Which of P, Q, G, T1 and T2 are needed: two S–H σ bonds and one unpaired electron of HS···H···SCH₃ with H1 1.33 Å from S2 and 2.62 Å from S4

The reacting complex HS···H···SCH₃, with H1 1.33 Å from S2 and 2.62 Å from S4, in a straight line. We keep 5 electrons in 5 delocalized ROHF/cc-pVDZ orbitals of the doublet, named by their main parts, and freeze the other 38. Filled in the mean field: 1 = σ(H1–S2) + σ(S2–H3), 2 = σ(H1–S2) − σ(S2–H3). Half filled: 3 = p(S4). Empty: 4 = σ*(S2–H3) + σ*(H1–S2), 5 = σ*(S2–H3) − σ*(H1–S2).

H = Σ h_pq E_pq + ½ Σ (pq|rs)(E_pq E_rs − δ_qr E_ps), where E_pq = a_p†a_q + b_p†b_q, and a and b annihilate up and down electrons. Our bounds are for this finite model, defined by these rounded integrals, with h_pq = h_qp, (pq|rs) = (qp|rs) = (rs|pq) and all others zero. Repulsion integrals under 6 were replaced by their mean field. All energies are in millihartree.
h11 = −2375, h22 = −2056, h33 = −1076, h44 = −1412, h55 = −1449, h12 = −27, h13 = −36, h14 = −15, h15 = −116, h23 = −34, h24 = −26, h25 = 23, h34 = 49, h35 = −68, h45 = 28
(11|11) = 553, (11|22) = 485, (11|33) = 163, (11|44) = 434, (11|55) = 482, (22|22) = 475, (22|33) = 159, (22|44) = 436, (22|55) = 442, (33|33) = 463, (33|44) = 154, (33|55) = 169, (44|44) = 439, (44|55) = 417, (55|55) = 460
(12|12) = 137, (14|14) = 48, (15|15) = 87, (24|24) = 90, (25|25) = 64, (45|45) = 90
(11|13) = 18, (11|15) = 45, (11|23) = 16, (11|24) = 25, (11|34) = −12, (11|35) = 20, (22|13) = 14, (22|15) = 12, (22|23) = 16, (22|24) = 8, (22|34) = −13, (22|35) = 17, (33|12) = 27, (33|13) = −10, (33|14) = 15, (33|15) = −12, (33|23) = −14, (33|24) = 15, (33|25) = −23, (33|34) = 18, (33|35) = −24, (33|45) = −28, (44|12) = −14, (44|13) = 11, (44|14) = −6, (44|23) = 14, (44|25) = 7, (44|34) = −14, (44|35) = 16, (44|45) = 12, (55|12) = 14, (55|13) = 14, (55|14) = 11, (55|15) = 21, (55|23) = 12, (55|24) = 29, (55|25) = −13, (55|34) = −11, (55|35) = 18, (55|45) = −11
(12|14) = 47, (12|25) = −58, (12|45) = −96, (13|15) = 7, (14|24) = −8, (14|25) = −51, (14|45) = −51, (15|24) = −62, (15|25) = 8, (15|45) = 6, (24|45) = 6, (25|45) = 62

We want the energy E of the lowest doublet to within 0.3. In which order should the standard conditions be added, and which make others redundant? The variational 2-RDM (two-electron reduced density matrix) lower bound, or bootstrap, is a semidefinite program. Its unknowns are the one- and two-body moments (expectation values), and it minimizes ⟨H⟩ under conditions that the true state meets. The moments that it finds, the minimizer, need not be those of any state. They can be taken real, and averaged over spin rotations. For an open shell, averaging over rotations makes the program smaller but the bound weaker. They obey the sum rules ⟨N⟩ = 5, ⟨E_pq N⟩ = 5⟨E_pq⟩ and ⟨S²⟩ = ¾. The usual conditions are ⟨O†O⟩ ≥ 0 for every O that removes two electrons (the P condition), adds two (Q) or moves one (G), and each splits into a singlet and a triplet block by the spin of O. We start with P alone. We leave aside doublet T2, which is by far the largest block. At each step we try several further conditions, and keep the cheapest that meets the target, or else the cheapest that gains at least nine tenths as much as the best.

For orbital 1, say, α1 = a1†a1, β1 = b1†b1, α1′ = 1 − α1, n1 = E11, m1 = 2 − n1, q1 = n1 − 1, S1 is its spin, and z1 and s1 project on zero and single occupation. A configuration lists the number of electrons in each orbital. The upper bound comes from a truncated configuration-interaction (CI) trial state, here CI in the configurations 22100, 11111, 20120, 02102, 20102, 02120, 00122 and 11120, at −6625.093. Its main configurations, with their weights rounded down, are 22100 98.2%, 11111 0.68%, 20120 0.55%, 02102 0.24%, 20102 0.21%, 02120 0.07%. We build several such states with the help of full CI, which is affordable here, and pick one with a small error. Full CI also guides the search, by showing how much is left to gain. Numbers are computed in floating point unless they are called proved. Proved bounds are rounded outwards. Unproved energies and gains can be off by 1 in their last digit, as we round them so that they add up. Working uses the printed numbers, an expectation value given without working uses the unrounded moments, and a 0 may be a small number rounded.

Step 1. P alone gives −7708.294, which leaves a gap of 1083.201. We show a few of the moments, rounded, in units of 10⁻³. We mostly pick ones that differ a lot from the trial state's, or that a test below depends on.
moment | meaning | trial state | minimizer
q3 | excess electrons in p(S4) | 0 | −947
s3 | p(S4) singly occupied | 1000 | 53
z1 | orbital 1 empty | 3 | 591
m1m2 | holes in orbital 1 times holes in orbital 2 | 7 | 43
S1·S2 | spin correlation of orbital 1 and orbital 2 | −5 | 1394
E51 | an electron from orbital 1 to orbital 5 | 0 | −469
E21² | a pair from orbital 1 to orbital 2 | 9 | −3362
Against the trial state, the minimizer changes the terms of H that move no electrons by −243.90. Among the others, it saves most on moving a pair from orbital 1 to orbital 2 (−461.84).

To find the numbered tests, we scan thousands of simple inequalities at the minimizer, and pick a few that it breaks, favouring short ones with a large estimated gain.

(1) X = β1′ + α2′ − α1′ − β2′ takes integer values, so X(X − 1) ≥ 0.
⟨½X(X − 1)⟩ = ⟨α1′ + β2′ − α1′β1′ − α1′α2′ + β1′α2′ + α1′β2′ − β1′β2′ − α2′β2′⟩ = −332 + (−53) − 591 − 475 + (−454) + (−454) − 475 − 147 = −2981, which is impossible. The trial state gives 13.8.

(2) This tests the spins and occupations of orbitals 1 and 2 with the Q operators u = a1†b2† and v = b1†a2†.
⟨u†u⟩ = ⟨α1′β2′⟩ = ⟨¼ m1m2 − ⅓ S1·S2⟩ = ¼(43) − ⅓(1394) ≈ −454, which is already impossible
⟨v†v⟩ = ⟨β1′α2′⟩ = ⟨¼ m1m2 − ⅓ S1·S2⟩ = ¼(43) − ⅓(1394) ≈ −454, which is already impossible
⟨u†v⟩ = ⟨−a1†b2†b1a2⟩ = ⟨⅔ S1·S2⟩ = ⅔(1394) ≈ 929
For O = u − v, ⟨O†O⟩ = −454 + (−454) − 2(929) = −2766, which is impossible. The trial state gives 14.

Erdahl's T1 condition is ⟨O†O + OO†⟩ ≥ 0 for any sum O of products of three annihilators. The three-body terms cancel. T2 is like T1, but for products of a creator followed by two annihilators. Doublet or quartet limits O to that spin.
A condition's cost is its number of Lagrange multipliers: one for an equation or inequality, and r(r + 1)/2 for each spin block with r rows, which makes 1000 for P, Q and G. Its least eigenvalue is that of its matrix at the current minimizer, in the moments' units, with a row for each distinct product of operators. Its gain is the rise in the bound when we add it and solve again.
condition | cost | least eigenvalue | gain
singlet Q | 120 | −1484 | 980.535
triplet Q | 55 | −394 | 439.839
singlet G | 325 | −3641 | 1068.353
triplet G | 325 | −1817 | 978.568
doublet T1 | 820 | −1492 | 1065.931
quartet T1 | 55 | −399 | 435.963
quartet T2 | 1275 | −1820 | 1043.528
We keep singlet Q, and the gap falls to 102.666.

Step 2.
moment | meaning | trial state | minimizer
m2 | holes in orbital 2 | 23 | 137
n5 | electrons in orbital 5 | 16 | 132
s3 | p(S4) singly occupied | 1000 | 993
E51m2 | an electron from orbital 1 to orbital 5, times holes in orbital 2 | 0 | 679
E51q3 | an electron from orbital 1 to orbital 5, times excess electrons in p(S4) | 0 | 679

(3) This tests the amplitude for moving an electron from orbital 1 to orbital 5 with the T1 operators u = a1a3b3 and v = a3b3a5, writing (u,v) for ⟨u†v + vu†⟩.
(u,u) = ⟨α1α3β3 + α1′α3′β3′⟩ = ⟨½ + ½ q3 − ½ s3 − ½ m1q3⟩ = 500 + ½(−5) − ½(993) − ½(−24) = 13
(v,v) = ⟨α3β3α5 + α3′β3′α5′⟩ = ⟨½ − ½ q3 − ½ s3 + ½ q3n5⟩ = 500 − ½(−5) − ½(993) + ½(115) = 63.5
(u,v) = ⟨−a5†a1 + a5†a1α3 + a5†a1β3⟩ = ⟨½ E51q3⟩ = ½(679) = 339.5
For O = u − v, (O,O) = 13 + 63.5 − 2(339.5) = −602.5, which is impossible. The trial state gives 0.

T2′ extends T2 by letting each of its two squares add its own single annihilators, on any of the same orbitals, to O.
(4) This tests the amplitude for moving an electron from orbital 1 to orbital 5 with the T2′ operators u = b1†a1b5 and v = β2′a1.
(u,u) = ⟨α1β1′β5 + α1′β1β5′⟩ = ⟨½ m1 − z1 − ⅔ S1·S5⟩ = ½(42) − 25 − ⅔(−36) = 20
(v,v) = ⟨α1β2′ + α1′β2′⟩ = ⟨½ m2⟩ = ½(137) = 68.5
(u,v) = ⟨−b5†b1β2′⟩ = ⟨−⅙ E51m2 − ⅙ E52E21⟩ = −⅙(679) − ⅙(677) = −226
For O = u + v, (O,O) = 20 + 68.5 + 2(−226) = −363.5, which is impossible. The trial state gives 15.

condition | cost | least eigenvalue | gain
triplet Q | 55 | −206 | 80.858
singlet G | 325 | −571 | 95.686
triplet G | 325 | −104 | 86.609
doublet T1 | 820 | −319 | 101.725
quartet T1 | 55 | −207 | 87.551
quartet T2 | 1275 | −278 | 101.125
We keep singlet G, and the gap falls to 6.980.

Step 3. The unit is now 10⁻⁴.
moment | meaning | trial state | minimizer
m1 | holes in orbital 1 | 135 | −30
m2 | holes in orbital 2 | 226 | 485
z1 | orbital 1 empty | 33 | 125
S2·S3 | spin correlation of orbital 2 and p(S4) | 0 | 121
E51² | a pair from orbital 1 to orbital 5 | −1003 | −2119

(5) X = β1′ + α4 − α1′ takes integer values, so X(X − 1) ≥ 0.
⟨½X(X − 1)⟩ = ⟨α1′ − α1′β1′ − α1′α4 + β1′α4⟩ = −15 − 125 − 39 + 12 = −167, which is impossible. The trial state gives 37.

(6) This tests the spins and occupations of orbitals 1, 4 and 5 with the T1 operators u = a1b4a5 and v = b1a4a5.
(u,u) = ⟨α1β4α5 + α1′β4′α5′⟩ = ⟨½ m1 − ¼ m1n4 − ¼ m1n5 + ¼ n4n5 − ⅓ S1·S4 + ⅓ S1·S5 − ⅓ S4·S5⟩ = ½(−30) − ¼(102) − ¼(228) + ¼(111) − ⅓(−40) + ⅓(−73) − ⅓(−81) ≈ −54, which is already impossible
(v,v) = ⟨β1α4α5 + β1′α4′α5′⟩ = ⟨½ m1 − ¼ m1n4 − ¼ m1n5 + ¼ n4n5 − ⅓ S1·S4 − ⅓ S1·S5 + ⅓ S4·S5⟩ = ½(−30) − ¼(102) − ¼(228) + ¼(111) − ⅓(−40) − ⅓(−73) + ⅓(−81) ≈ −59, which is already impossible
(u,v) = ⟨−a1†b4†b1a4⟩ = ⟨⅔ S1·S4⟩ = ⅔(−40) ≈ −26.7
For O = u + v, (O,O) = −54 + (−59) + 2(−26.7) ≈ −166, which is impossible. The trial state gives 37.

condition | cost | least eigenvalue | gain
triplet Q | 55 | −99 | 2.520
triplet G | 325 | −173 | 5.725
doublet T1 | 820 | −87 | 6.539
quartet T1 | 55 | −135 | 3.515
quartet T2 | 1275 | −229 | 6.582
We keep doublet T1, and the gap falls to 0.441.

Step 4. The unit is now 10⁻⁵.
moment | meaning | trial state | minimizer
n4 | electrons in orbital 4 | 1968 | 1930
n5 | electrons in orbital 5 | 1639 | 1764
z2 | orbital 2 empty | 782 | 824
m2n5 | holes in orbital 2 times electrons in orbital 5 | 1594 | 1810
E51² | a pair from orbital 1 to orbital 5 | −10025 | −10736
Against the trial state, the minimizer changes the terms of H that move no electrons by +0.72. Among the others, it saves most on moving a pair from orbital 1 to orbital 5 (−0.62), then a pair from orbital 2 to orbital 4 (−0.24).

(7) This tests the amplitude for moving an electron from orbital 1 to orbital 5 with the T1 operators u = a1a2a4 and v = a2a4a5.
(u,u) = ⟨α1α2α4 + α1′α2′α4′⟩ = ⟨½ n4 + ¼ m1m2 − ¼ m1n4 − ¼ m2n4 + ⅓ S1·S2 + ⅓ S1·S4 + ⅓ S2·S4⟩ = ½(1930) + ¼(816) − ¼(1037) − ¼(2985) + ⅓(−525) + ⅓(16) + ⅓(−44) ≈ −20.8, which is already impossible
(v,v) = ⟨α2α4α5 + α2′α4′α5′⟩ = ⟨½ m2 − ¼ m2n4 − ¼ m2n5 + ¼ n4n5 + ⅓ S2·S4 + ⅓ S2·S5 + ⅓ S4·S5⟩ = ½(2348) − ¼(2985) − ¼(1810) + ¼(809) + ⅓(−44) + ⅓(25) + ⅓(−514) ≈ −0.2, which is already impossible
(u,v) = ⟨−a5†a1α2′ + a5†a1α4⟩ = ⟨−⅙ E51m2 + ⅙ E51n4 − ⅙ E52E21 − ⅙ E41E54⟩ = −⅙(68) + ⅙(63) − ⅙(49) − ⅙(8) ≈ −10.3
For O = 2u + v, (O,O) = 4(−20.8) + (−0.2) + 4(−10.3) ≈ −125, which is impossible. The trial state gives 0.

(8) X = α1′ + α2′ + β4 − β1′ − β2′ takes integer values, so X(X − 1) ≥ 0.
⟨½X(X − 1)⟩ = ⟨β1′ + β2′ − α1′β1′ + α1′α2′ − β1′α2′ − α1′β2′ + β1′β2′ + α1′β4 − β1′β4 − α2′β2′ + α2′β4 − β2′β4⟩ = 678 + 1174 − 357 + 29 − 379 − 379 + 29 + 265 − 254 − 824 + 731 − 761 = −48, which is impossible. The trial state gives 1.6.

condition | cost | least eigenvalue | gain
triplet Q | 55 | 4.5 | 0.000
triplet G | 325 | −79 | 0.184
quartet T1 | 55 | −26 | 0.126
quartet T2 | 1275 | −39 | 0.177
The last addition has cut the gain of triplet Q from 2.520 to 0.000. We keep triplet G, and the gap falls to 0.257.

That meets the target. Have later blocks made earlier ones redundant? We try without each, as long as one of P, Q and G stays whole to keep the moments bounded.
without | cost saved | gap
singlet P | 120 | 0.280
triplet P | 55 | 0.257
singlet Q | 120 | 0.281
singlet G | 325 | 0.403
doublet T1 | 820 | 1.255
triplet G | 325 | 0.441
We drop singlet P, the most costly that the target can spare.

without | cost saved | gap
triplet P | 55 | 0.280
singlet Q | 120 | 0.341
doublet T1 | 820 | 1.792
We drop triplet P.

without | cost saved | gap
singlet Q | 120 | 0.341
doublet T1 | 820 | 1.943
The target needs each of these.

We are left with singlet Q, singlet G, doublet T1 and triplet G, which cost 1590 and leave 0.280. For comparison, P, Q and G leave 1.255, and all nine blocks leave 0.242. Adding all of T2′ to those, at a cost of 10455, would leave 0.200.

For the member of the multiplet with Sz = S, which S₊ annihilates, instead of the average over rotations, P, Q and G alone would cost 2795 and leave an energy gap of 0.899.

For the conditions that we kept, the Lagrange multipliers write H as a constant plus terms with nonnegative expectation values (a sum-of-squares certificate, too long to print). Rounding them and the trial state, checking in exact arithmetic and rounding the result outwards proves −6625.374 ≤ E ≤ −6625.093.
Evaluating the certificate in the trial state shows where the remaining gap is, rounded so as to add up: 0.013 in singlet Q, 0.050 in singlet G, 0.106 in doublet T1 and 0.111 in triplet G. Full CI gives −6625.292, so 0.199 of the gap is the trial state's own error.